The order of 2 forms of CHCl, by two-sided energy bounds

A. Chlorocarbene, HCCl, lies in the yz plane, with z pointing from C to Cl and H on the +y side. It has C–H = 1.12 Å, C–Cl = 1.71 Å and ∠HCCl = 102°. Its state is the lowest ¹A′ in Cs, from 6a′² 7a′² 8a′² 9a′² 2a″² 10a′².
B. Chlorocarbene, HCCl, lies in the yz plane, with z pointing from C to Cl and H on the +y side. It has C–H = 1.10 Å, C–Cl = 1.67 Å and ∠HCCl = 127°. Its state is the lowest ³A″ in Cs, from 6a′² 7a′² 8a′² 2a″² 9a′² 10a′¹ 3a″¹.

At each geometry Ĥ is the Coulomb Hamiltonian of 12 electrons (12 more are frozen) in 9 orbitals: the highest occupied orbitals of restricted Hartree–Fock in cc-pVTZ, and the virtual combinations that complete the STO-3G space by largest overlap. Its rounded integrals define a finite-basis problem, not the continuum one. Bound the energy differences, in mEh, from k Lanczos steps on each Hartree–Fock (HF) determinant. Bounds are rounded outwards. Widths are taken from the printed bounds; other table entries, intermediate steps and diagnostics use unrounded values.

As exceptions, Ritz differences, bounds on differences and percentages based on them come from bounds that are already rounded.

Count each spectrum from its own HF energy (−497.853 Eh for A), so that the first Lanczos element is a₁ = 0. Later diagonal elements are a_k, and off-diagonal ones b_k. β is the second level rounded down, proved by an untimed Cholesky factorization of the whole matrix with its lowest state lifted. Percentages are the largest uncertified weights of excitations.
form | HF energy | states | second level | β | largest part of b₁² | b₁ | a₂ | b₂
A | 0 | 1316 | 63% 10a′² → 3a″² | 222 | 6.9% 7a′ 8a′ → 12a′² | 299.77 | 1620.82 | 671.09
B | −17.96696 | 1722 | 85% 9a′ → 10a′ | 236 | 9.7% 7a′ 8a′ → 12a′² | 262.36 | 1718.69 | 579.03

The lowest Ritz value U is an upper bound, and Temple's U − σ²/(β − U) a lower one. Lehmann's, the best from the same moments, is the lowest level after adding the diagonal element that makes β an eigenvalue. Take k = 2. For A, U = 1620.82/2 − √(1620.82²/4 + 299.77²) ≈ −53.67, with the residual σ = 671.09×53.67/√(299.77² + 53.67²) = 118.27, so Temple gives −53.67 − 118.27²/275.67 ≈ −105. Lehmann's extra element is 222 + 671.09²/(1620.82 − 222 + 299.77²/222) = 471.7, which gives −97.1. For B, U = 1718.69/2 − √(1718.69²/4 + 262.36²) ≈ −39.16, with the residual σ = 579.03×39.16/√(262.36² + 39.16²) = 85.48, so Temple gives −39.16 − 85.48²/275.16 ≈ −65.8. Lehmann's extra element is 236 + 579.03²/(1718.69 − 236 + 262.36²/236) = 425.0, which gives −62.9.

To enclose the difference between B and A (uncertified, 2.528), start from that of the HF energies, add a bound on the first one's correlation energy, and subtract the opposite bound on the second's. The correlation energies shown use Lehmann's bound:
k | ms | correlation, A | correlation, B | Ritz difference (no bound) | Temple | Lehmann | width/difference
1 | 7 | [−404.8, 0] | [−291.7, 0] | −18.0 | [−309.7, 386.9] | [−309.7, 386.9] | 280
2 | 12 | [−97.1, −53.6] | [−62.9, −39.1] | −3.5 | [−30.2, 47.4] | [−27.3, 40.1] | 27
3 | 21 | [−72.7, −60.3] | [−48.8, −42.7] | −0.37 | [−9.0, 18.5] | [−6.5, 12.1] | 7.4
4 | 30 | [−67.5, −62.6] | [−45.8, −43.7] | 0.93 | [−2.5, 10.2] | [−1.2, 5.9] | 2.8
6 | 51 | [−65.4, −64.2] | [−44.67, −44.30] | 1.93 | [1.04, 5.74] | [1.56, 3.14] | 0.62
8 | 75 | [−65.06, −64.74] | [−44.511, −44.420] | 2.35 | [2.083, 3.684] | [2.262, 2.674] | 0.16
10 | 94 | [−64.995, −64.921] | [−44.482, −44.457] | 2.50 | [2.410, 2.830] | [2.472, 2.572] | 0.040
12 | 110 | [−64.976, −64.959] | [−44.475, −44.468] | 2.52 | [2.502, 2.585] | [2.517, 2.542] | 0.0099
16 | 150 | [−64.968, −64.966] | [−44.473, −44.471] | 2.53 | [2.525, 2.533] | [2.526, 2.531] | 0.0020

Against the uncertified −64.97 and −44.47, the printed upper bounds at k = 4 are off by 2.37 and 0.77, which cancel to 1.6 in their difference. In the enclosure they add, along with Lehmann's 2.53 and 1.33, to 7 before its own rounding. The first row to prove that B lies above A is k = 6. Hartree–Fock has them the other way round, by 18.0.

form | largest weights (uncertified) | correlation, k = 16 | above A | kJ/mol | CCSD(T), kJ/mol
A | 94% RHF | [−64.968, −64.966] | 0 | 0 | 0
B | 97% ROHF | [−44.473, −44.471] | [2.526, 2.531] | [6.63, 6.65] | 23.6

No other symmetry of the same spin in this space falls below these bounds. The last column, uncertified, correlates the valence electrons in all of cc-pVTZ. It puts B 255% above the middle of its interval, an effect of the small space that the bounds do not cover.